N-representability conditions beyond T1 and T2: 8 electrons in 6 orbitals of ozone with its O2–O3 bond stretched to 1.65 Å

Ozone (O₃, SMILES O=[O+][O-], with its heavy atoms numbered from the left), with its O2–O3 bond stretched from 1.24 to 1.65 Å. Bond lengths in Å: O1–O2 1.24. We keep 8 electrons in 6 localized RHF/cc-pVDZ orbitals, and freeze the other 16. Filled in the mean field: 1 = s(O1), 2 = σ(O2–O3), 3 = π(O1–O2), 4 = p(O3). Empty: 5 = π*(O1–O2), 6 = σ*(O2–O3).

H = Σ h_pq E_pq + ½ Σ (pq|rs)(E_pq E_rs − δ_qr E_ps), where E_pq = a_p†a_q + b_p†b_q, and a and b annihilate up and down electrons. Our bounds are for this finite model, defined by these rounded integrals, with h_pq = h_qp, (pq|rs) = (qp|rs) = (rs|pq) and all others zero. Repulsion integrals under 3 were replaced by their mean field. All energies are in millihartree.
h11 = −4056, h22 = −4252, h33 = −3831, h44 = −3000, h55 = −3618, h66 = −3141, h12 = 18, h16 = 4, h26 = −219, h34 = −32, h35 = 82, h45 = 126
(11|11) = 879, (11|22) = 312, (11|33) = 522, (11|44) = 203, (11|55) = 578, (11|66) = 224, (22|22) = 861, (22|33) = 531, (22|44) = 410, (22|55) = 526, (22|66) = 524, (33|33) = 591, (33|44) = 262, (33|55) = 591, (33|66) = 319, (44|44) = 754, (44|55) = 277, (44|66) = 669, (55|55) = 614, (55|66) = 330, (66|66) = 745
(13|13) = 55, (14|14) = 3, (15|15) = 82, (16|16) = 3, (23|23) = 33, (24|24) = 9, (25|25) = 32, (26|26) = 121, (34|34) = 6, (35|35) = 211, (36|36) = 5, (45|45) = 28, (46|46) = 35, (56|56) = 7
(11|12) = −3, (11|16) = 20, (11|26) = 43, (11|34) = −39, (11|35) = 209, (11|45) = −66, (22|12) = −9, (22|16) = −7, (22|26) = 151, (22|34) = 30, (22|35) = −179, (22|45) = −18, (33|12) = −7, (33|16) = 4, (33|26) = 105, (33|34) = −3, (33|35) = −18, (33|45) = −54, (44|16) = −11, (44|26) = −116, (44|34) = 9, (44|35) = −44, (44|45) = 93, (55|12) = −6, (55|16) = 7, (55|26) = 100, (55|34) = −7, (55|35) = 8, (55|45) = −55, (66|16) = −12, (66|26) = −92, (66|34) = 13, (66|35) = −76, (66|45) = 68
(12|26) = −4, (13|14) = −12, (13|15) = 66, (14|15) = −14, (15|23) = 5, (15|25) = −6, (16|26) = 3, (16|35) = 7, (16|45) = −3, (23|24) = 10, (23|25) = −32, (23|36) = 11, (23|56) = −13, (24|25) = −8, (24|46) = −14, (24|56) = −5, (25|36) = −11, (25|56) = 13, (26|34) = 7, (26|35) = −54, (26|45) = −38, (34|35) = −34, (34|45) = 3, (35|45) = −13, (36|56) = −5, (46|56) = 6

We want a narrow window on the energy E of the lowest singlet. What should we reach for if even the three-index conditions T1 and T2 aren't enough? The variational 2-RDM (two-electron reduced density matrix) lower bound, or bootstrap, is a semidefinite program. Its unknowns are the one- and two-body moments (expectation values), and it minimizes ⟨H⟩ under conditions that the true state meets. The moments that it finds, the minimizer, need not be those of any state. They can be taken real, and averaged over spin rotations and the changes of orbitals' signs that leave H unchanged. We start with the sum rules ⟨N⟩ = 8, ⟨E_pq N⟩ = 8⟨E_pq⟩ and ⟨S²⟩ = 0, and with ⟨O†O⟩ ≥ 0 for every O that removes two electrons (the P condition), adds two (Q) or moves one (G). Once we have added the three-index conditions, we set a target for the gap. At each step we try several further conditions, and keep the cheapest that meets the target, or else the cheapest that gains at least three quarters as much as the best.

For orbital 1, say, α1 = a1†a1, β1 = b1†b1, α1′ = 1 − α1, n1 = E11, m1 = 2 − n1, S1 is its spin, and z1 and s1 project on zero and single occupation. A configuration lists the number of electrons in each orbital. The upper bound comes from a trial state, here the lowest singlet eigenvector, at −18547.940. Its main configurations, with their weights rounded down, are 222200 80.5%, 220220 6.5%, 212111 3.8%, 222110 3.6%, 221120 1.6%, 222002 0.97%. Numbers are computed in floating point unless they are called proved. Proved bounds are rounded outwards. Unproved energies and gains can be off by 1 in their last digit, as we round them so that they add up. Working uses the printed numbers, an expectation value given without working uses the unrounded moments, and a 0 may be a small number rounded.

P, Q and G give −18559.689, which leaves a gap of 11.749. We show a few of the moments, rounded, in units of 10⁻⁴. We mostly pick ones that differ a lot from the trial state's, or that a test below depends on.
moment | meaning | trial state | minimizer
m4 | holes in p(O3) | 1309 | 1989
m2m4 | holes in σ(O2–O3) times holes in p(O3) | 504 | 877
m4n6 | holes in p(O3) times electrons in σ*(O2–O3) | 935 | 1751
S4·S5 | spin correlation of p(O3) and π*(O1–O2) | −562 | −1021
E54 | an electron from p(O3) to π*(O1–O2) | −2420 | −2467
E42² | a pair from σ(O2–O3) to p(O3) | 148 | 285
E54m4 | an electron from p(O3) to π*(O1–O2), times holes in p(O3) | 258 | 464
Against the trial state, the minimizer changes the terms of H that move no electrons by +12.98. Among the others, it saves most on moving an electron from p(O3) to π*(O1–O2) (−10.44), then a pair from σ(O2–O3) to σ*(O2–O3) (−8.44), then two electrons from σ(O2–O3) and π(O1–O2) to π*(O1–O2) and σ*(O2–O3) (−5.08).
With K = n5 + n6 electrons excited, ⟨K(K − 1)⟩/⟨K⟩ would be 1 for double excitations alone. It is 0.99 in the trial state and 1.25 in the minimizer, whose excitations come in larger bunches.

Erdahl's T1 condition is ⟨O†O + OO†⟩ ≥ 0 for any sum O of products of three annihilators. The three-body terms cancel. T2 is like T1, but for products of a creator followed by two annihilators. The negative eigenvalues of the whole T1 matrix, over spin orbitals, add up to −2337 in those units, with most weight on products of the orbitals 446 (15%), 355 (12%), 246 (9%) and 346 (8%). Those of T2 add up to −13333, led by 5†46 (10%), 4†25 (5%), 4†35 (5%) and 5†36 (4%).

To find the numbered tests, we scan thousands of simple inequalities at the minimizer, and pick a few that it breaks, favouring short ones with a large estimated gain.

(1) An orbital that is empty or doubly occupied acts as a spin ½ (Anderson's pseudospin), which adding a pair flips. W = ¼[(n2 − 1)(n4 − 1) + (E24² + E42²)] is a product of the pseudospins of σ(O2–O3) and p(O3). It is ¼ or −¾ if neither is singly occupied, and otherwise 0. So W ≤ ¼(1 − s4).
⟨¼(1 − s4) − W⟩ = ⟨¼ m2 + ½ z4 − ¼ m2m4 − ½ E42²⟩ = ¼(865) + ½(224) − ¼(877) − ½(285) = −33.5, which is impossible. The trial state gives 42.

(2) This tests the amplitude for moving an electron from p(O3) to π*(O1–O2) with the T1 operators u = a4b4a6, v = a2b2a6 and w = b4a5a6, writing (u,v) for ⟨u†v + vu†⟩.
(u,u) = ⟨α4β4α6 + α4′β4′α6′⟩ = ⟨½ n6 + z4 − ½ m4n6⟩ = ½(1296) + 224 − ½(1751) = −3.5, which is already impossible
(v,v) = ⟨α2β2α6 + α2′β2′α6′⟩ = ⟨½ n6 + z2 − ½ m2n6⟩ = ½(1296) + 124 − ½(1172) = 186
(w,w) = ⟨β4α5α6 + β4′α5′α6′⟩ = ⟨½ m4 − ¼ m4n5 − ¼ m4n6 + ¼ n5n6 − ⅓ S4·S5 − ⅓ S4·S6 + ⅓ S5·S6⟩ = ½(1989) − ¼(2293) − ¼(1751) + ¼(1628) − ⅓(−1021) − ⅓(165) + ⅓(−236) ≈ 597
(u,v) = ⟨a4†b4†b2a2⟩ = ⟨½ E42²⟩ = ½(285) = 142.5
(u,w) = ⟨a5†a4β4′ − a5†a4α6⟩ = ⟨½ E54m4 − ⅙ E54n6 + ⅙ E64E56⟩ = ½(464) − ⅙(−416) + ⅙(164) ≈ 329
(v,w) = ⟨−a5†b4†b2a2⟩ = ⟨−½ E42E52⟩ = −½(−80) = 40
For O = 2u − v − w, (O,O) = 4(−3.5) + 186 + 597 − 4(142.5) − 4(329) + 2(40) = −1037, which is impossible. The trial state gives 74.

T2′ extends T2 by letting each of its two squares add its own single annihilators, on any of the same orbitals, to O.
Adding all of T1, which costs 2695, leaves 4.061. Adding all of T2′ as well, which costs 30201, leaves 0.433.

Step 1. Together they give −18548.373, which leaves a gap of 0.433. We set a target of 0.03.
moment | meaning | trial state | minimizer
S2·S4 | spin correlation of σ(O2–O3) and p(O3) | −52 | −70
S3·S6 | spin correlation of π(O1–O2) and σ*(O2–O3) | 5 | −2
S5·S6 | spin correlation of π*(O1–O2) and σ*(O2–O3) | −63 | −83
E62 | an electron from σ(O2–O3) to σ*(O2–O3) | −1420 | −1454
E62E53 | electrons from σ(O2–O3) to σ*(O2–O3) and from π(O1–O2) to π*(O1–O2) | 1172 | 1226
Against the trial state, the minimizer changes the terms of H that move no electrons by +1.21. Among the others, it saves most on moving two electrons from σ(O2–O3) and π(O1–O2) to π*(O1–O2) and σ*(O2–O3) (−0.57), then an electron from σ(O2–O3) to σ*(O2–O3) (−0.52), then a pair from σ(O2–O3) to σ*(O2–O3) (−0.41).

We can ask that a few orbitals have a positive reduced density matrix, with only the electron numbers and spins that the other orbitals can complete. Its higher moments are new unknowns, shared with any other condition on those orbitals.
A condition's cost is its number of Lagrange multipliers: one for an equation or inequality, and r(r + 1)/2 for each spin block with r rows, which makes 2034 for P, Q and G. Its least eigenvalue is that of its matrix at the current minimizer, in the moments' units, with a row for each distinct product of operators. Its gain is the rise in the bound when we add it and solve again. A density matrix has a row for each allowed state. Higher moments are chosen to make the least eigenvalue as large as possible, even where kept conditions share them.
To search for good orbitals for a type and size of condition, we find its least eigenvalue on up to 20 sets, and try those where it is lowest.
condition | cost | least eigenvalue | gain
density matrix of {3,4,5} | 91 | −0.05 | 0.004
density matrix of {2,3,4,6} | 507 | −0.23 | 0.070
density matrix of {2,3,5,6} | 507 | −0.32 | 0.164
density matrix of {2,4,5,6} | 507 | −0.53 | 0.283
density matrices of all triples | 1820 | −0.06 | 0.005
We keep the density matrix of {2,4,5,6}, and the gap falls to 0.150.

Step 2. The unit is now 10⁻⁵.
moment | meaning | trial state | minimizer
S3·S6 | spin correlation of π(O1–O2) and σ*(O2–O3) | 47 | 23
S4·S5 | spin correlation of p(O3) and π*(O1–O2) | −5622 | −5676
S5·S6 | spin correlation of π*(O1–O2) and σ*(O2–O3) | −627 | −660
E53 | an electron from π(O1–O2) to π*(O1–O2) | −4690 | −4669
E62E53 | electrons from σ(O2–O3) to σ*(O2–O3) and from π(O1–O2) to π*(O1–O2) | 11717 | 11962

The Brillouin conditions are ⟨[H, E_pq]⟩ = 0, which holds in any eigenstate.
condition | cost | least eigenvalue | gain
Brillouin conditions | 15 | – | 0.001
density matrix of {3,4,5} | 91 | −0.12 | 0.001
density matrix of {2,3,4,5} | 507 | −0.25 | 0.041
density matrix of {2,3,4,6} | 507 | −0.29 | 0.020
density matrix of {2,3,5,6} | 507 | −0.99 | 0.073
We keep the density matrix of {2,3,5,6}, and the gap falls to 0.077.

Step 3.
moment | meaning | trial state | minimizer
m1 | holes in s(O1) | 228 | 238
n6 | electrons in σ*(O2–O3) | 8688 | 8733
S5·S6 | spin correlation of π*(O1–O2) and σ*(O2–O3) | −627 | −635
E61E53 | electrons from s(O1) to σ*(O2–O3) and from π(O1–O2) to π*(O1–O2) | −1108 | −1443
E62E53 | electrons from σ(O2–O3) to σ*(O2–O3) and from π(O1–O2) to π*(O1–O2) | 11717 | 11795

condition | cost | least eigenvalue | gain
density matrix of {3,4,5} | 91 | −0.08 | 0.001
density matrix of {1,3,4,5} | 507 | −0.05 | 0.001
density matrix of {2,3,4,5} | 507 | −0.07 | 0.023
density matrix of {3,4,5,6} | 507 | −0.06 | 0.026
We keep the density matrix of {3,4,5,6}, and the gap falls to 0.051.

Step 4.
moment | meaning | trial state | minimizer
m1 | holes in s(O1) | 228 | 235
n6 | electrons in σ*(O2–O3) | 8688 | 8712
m1n6 | holes in s(O1) times electrons in σ*(O2–O3) | 22 | 31
E61E53 | electrons from s(O1) to σ*(O2–O3) and from π(O1–O2) to π*(O1–O2) | −1108 | −1423
E62E53 | electrons from σ(O2–O3) to σ*(O2–O3) and from π(O1–O2) to π*(O1–O2) | 11717 | 11758
Against the trial state, the minimizer changes the terms of H that move no electrons by +0.080. Among the others, it saves most on moving two electrons from s(O1) and π(O1–O2) to π*(O1–O2) and σ*(O2–O3) (−0.044), then two electrons from σ(O2–O3) and π(O1–O2) to π*(O1–O2) and σ*(O2–O3) (−0.039), then an electron from σ(O2–O3) to σ*(O2–O3) (−0.028).

condition | cost | least eigenvalue | gain
density matrix of {1,2,6} | 91 | 0 | 0.002
density matrix of {1,2,3,6} | 507 | −0.02 | 0.009
density matrix of {1,2,5,6} | 507 | −0.04 | 0.009
density matrix of {2,3,4,5} | 507 | 0.01 | 0.008
density matrix of {2,3,4,6} | 507 | −0.04 | 0.006
We keep the density matrix of {1,2,3,6}, and the gap falls to 0.042.

We stop here, at our limit of four steps.

These four additions cost 2028, and fall short of the target. Leaving out each addition in turn would lose 0.169, 0.062, 0.026 and 0.009. With our additions but without T2′, the gap would be 0.139.

For the conditions that we kept, the Lagrange multipliers write H as a constant plus terms with nonnegative expectation values (a sum-of-squares certificate, too long to print). Rounding them and the trial state, checking in exact arithmetic and rounding the result outwards proves −18547.983 ≤ E ≤ −18547.939.
Evaluating the certificate in the trial state shows where the remaining gap is, rounded so as to add up: 0.004 in Q, 0.021 in all of T2′, 0.005 in the density matrix of {2,4,5,6}, 0.008 in the density matrix of {2,3,5,6}, 0.002 in the density matrix of {3,4,5,6} and 0.002 in the density matrix of {1,2,3,6}. The other conditions have under 0.001 each.